Relaxation rate of a kinetically constrained spin chain

In equilibrium the sites of an infinite chain independently hold 0 or 1, with probabilities 1/3 and 2/3. Site i is redrawn at rate 1 in the surroundings ·00, ·01, ·11 (the dot is site i), and is frozen otherwise. Bound the generator's gap Δ.

All bounds are rounded outwards (lower ones down, upper ones up). The percentage width comes from the printed bounds, as does the percentage after “at least”, which is rounded down.

Minus the generator is H = Σhᵢ, where hᵢ = g(1 − average over site i), and the rate g depends on the context, which is written with a dot for that site. A site with 11 on its right is always mobile, so that string can spread to free any site, and only constants are invariant.

On 2 free sites (in parentheses) between fixed ones, the nonzero blocks of H are
(00,01,10,11)00 (and 1 more with this spectrum): [[4,−2,−2,0], [−1,1,0,0], [−1,0,3,−2], [0,0,−1,1]]/3, characteristic polynomial x(x − 1)(3x² − 6x + 1), eigenvalues 0, (3 − √6)/3, 1, (3 + √6)/3
(00,10)10 (and 1 more with this spectrum): [[2,−2], [−1,1]]/3, eigenvalues 0, 1
(00,01,10,11)11: [[4,−2,−2,0], [−1,3,0,−2], [−1,0,3,−2], [0,−1,−1,2]]/3, eigenvalues 0, 1 (×2), 2

On 3 free sites, the slowest blocks of H are
(000,001,010,011,100,101,110,111)00 (and 1 more with this spectrum): [[6,−2,−2,0,−2,0,0,0], [−1,3,0,0,0,−2,0,0], [−1,0,3,−2,0,0,0,0], [0,0,−1,3,0,0,0,−2], [−1,0,0,0,5,−2,−2,0], [0,−1,0,0,−1,2,0,0], [0,0,0,0,−1,0,3,−2], [0,0,0,−1,0,0,−1,2]]/3, characteristic polynomial x(x − 1)(3x² − 6x + 1)(27x⁴ − 162x³ + 333x² − 276x + 76), eigenvalues 0, (3 − √6)/3, 0.562, 1, 1.16, …
(000,010,100,110)10: [[4,−2,−2,0], [−1,1,0,0], [−1,0,3,−2], [0,0,−1,1]]/3, characteristic polynomial x(x − 1)(3x² − 6x + 1), eigenvalues 0, (3 − √6)/3, 1, (3 + √6)/3
(000,001,010,011,100,101,110,111)11: [[6,−2,−2,0,−2,0,0,0], [−1,5,0,−2,0,−2,0,0], [−1,0,3,−2,0,0,0,0], [0,−1,−1,4,0,0,0,−2], [−1,0,0,0,5,−2,−2,0], [0,−1,0,0,−1,4,0,−2], [0,0,0,0,−1,0,3,−2], [0,0,0,−1,0,−1,−1,3]]/3, characteristic polynomial x(x − 1)²(x − 2)²(9x³ − 45x² + 63x − 23), eigenvalues 0, 0.572, 1 (×2), 1.55, 2 (×2), …

A short certificate, checked exactly, is M = 0.27{h₁,h₂} + 0.52{h₂,h₃} + 0.21{h₃,h₄} + 0.72{h₁,h₃} + 0.28{h₂,h₄} + {h₁,h₄} + ΣᵢΣ_P aᵢ(P) Pᵢ ≥ 0, where h = ΣP, with one projector P for each context:
context | a₁, a₂, a₃, a₄ | 1 − Σa
·00 | 0.07, 0.4, 0.25, 0.12 | 0.16
·01 | 0, 0.2, 0.5, 0.14 | 0.16
·11 | 0.45, 0.15, 0.22, 0.02 | 0.16
The anticommutators have total weight 1 at each distance up to 3, as in H², and farther terms commute and have products ≥ 0. So the translates of M add up to at most H² − 0.16H, and Δ ≥ 0.16.

Upper bounds. A test function Σₓe^(ikx)uₓ gives Δ ≤ f/S, its Dirichlet form over its variance, per site. Below, [w] is 1 where the string w occurs and 0 elsewhere. For u = [010] at k = π, f sums probability × rate × |change|² over one direction of each move that contributes: 0(1→0)0 2/27 × 1/3 × 1; 01(1→0)0 4/81 × 1/3 × 1; 01(1→0)11 16/243 × 1/3 × 1. S is the Fourier sum of the covariances at all distances, and both come from unrounded values. The best few distinct bounds from each length of string, with k the best multiple of π/2 or π/3 for each u:
u | mean | covariance at distance 0, 1, … | k | S | f | Δ ≤
[0] | 1/3 | 2/9 | 0 | 2/9 | 14/81 | 7/9
[01] | 2/9 | 14/81, −4/81 | π | 22/81 | 2/9 | 9/11
[11] | 4/9 | 20/81, 8/81 | 0 | 4/9 | 28/81 | 7/9
[010] | 2/27 | 50/729, −4/729, 8/729 | π | 74/729 | 46/729 | 23/37
[110] | 4/27 | 92/729, −16/729, −16/729 | π/3 | 92/729 | 68/729 | 17/23
[0101] | 4/81 | 308/6561, −16/6561, 56/6561, −16/6561 | π | 484/6561 | 128/2187 | 96/121
[01010] | 4/243 | 956/59049, −16/59049, 200/59049, −16/59049, … | π | 1484/59049 | 16/729 | 324/371
[010101] | 8/729 | 0.0109, −64/531441, 0.00232, −64/531441, … | π | 0.0171 | 0.0187 | 1.10
Optimizing u on 2, 3, 7, 9 sites (2, 4, 64, 256 parameters, 0.7 s) gives Δ ≤ 0.751, 0.527, 0.4747, 0.4738.

Lower bounds. Let εₘ be the least nonzero level of m consecutive terms with the worst fixed boundary. Terms more than 2 apart commute, so their products are ≥ 0, and ‖h‖ ≤ 1. Squaring the block and adding its translates, as Knabe did, then gives Δ ≥ (mεₘ − 2²)/(m − 2), which no length below makes positive. More flexibly, a semidefinite program makes Σᵢⱼhᵢhⱼ/(m − |i − j|) − γΣhᵢ/m + Y⊗1 − 1⊗Y ≥ 0 on the block, where Y acts on the excited states of m − 1 terms, within each class of strings that they connect. Over all translates Y cancels and only distant products are missing, so H² ≥ γH and Δ ≥ γ.
m | largest matrix | εₘ ≥ | that boundary | unknowns in Y | γ | seconds
3 | 8 | 0.1835 | …00 | 20 | 0.211 | 0.04
4 | 16 | 0.1835 | …00 | 96 | 0.351 | 0.06
5 | 32 | 0.1835 | …00 | 416 | 0.431 | 0.2
6 | 64 | 0.1835 | …00 | 1728 | 0.462 | 3
7 | 128 | 0.1835 | …00 | 7040 | 0.4710 | 52
8 | 256 | 0.1835 | …00 | – | not run | 0.1

What mattered at m = 6. Each version of that inequality is limited by a worst block state (uncertified), whose products at distance 0, 1, … add up to about the best γ, in units of its energy. With Y = 0 it has ≈0, ≈0, ≈0, 17, 50, 33% of its energy on successive terms (averaged over degenerate states), whereas Y forces equal shares.
version | % of its energy in the leading contexts | products by distance | γ
Y = 0 | ·00: 67, ·01: 33 | 1.0000, −0.9798, ≈0, ≈0, ≈0, ≈0 | 0.0202
no products beyond distance 2 | ·00: 54, ·01: 34, ·11: 12 | 1.000, −0.608, −0.150 | 0.243
full | ·11: 37, ·00: 35, ·01: 28 | 1.000, −0.310, −0.305, 0.044, 0.030, 0.004 | 0.462

So 0.4710 ≤ Δ ≤ 0.4738, a width of 0.59% of the upper bound. The level ε₈ ≤ 0.1836, with ≈0, ≈0, ≈0, ≈0, ≈0, 17, 50, 33% of its energy on successive terms (averaged over its degenerate states), lies at least 61% below Δ: the ends put it inside the bulk gap.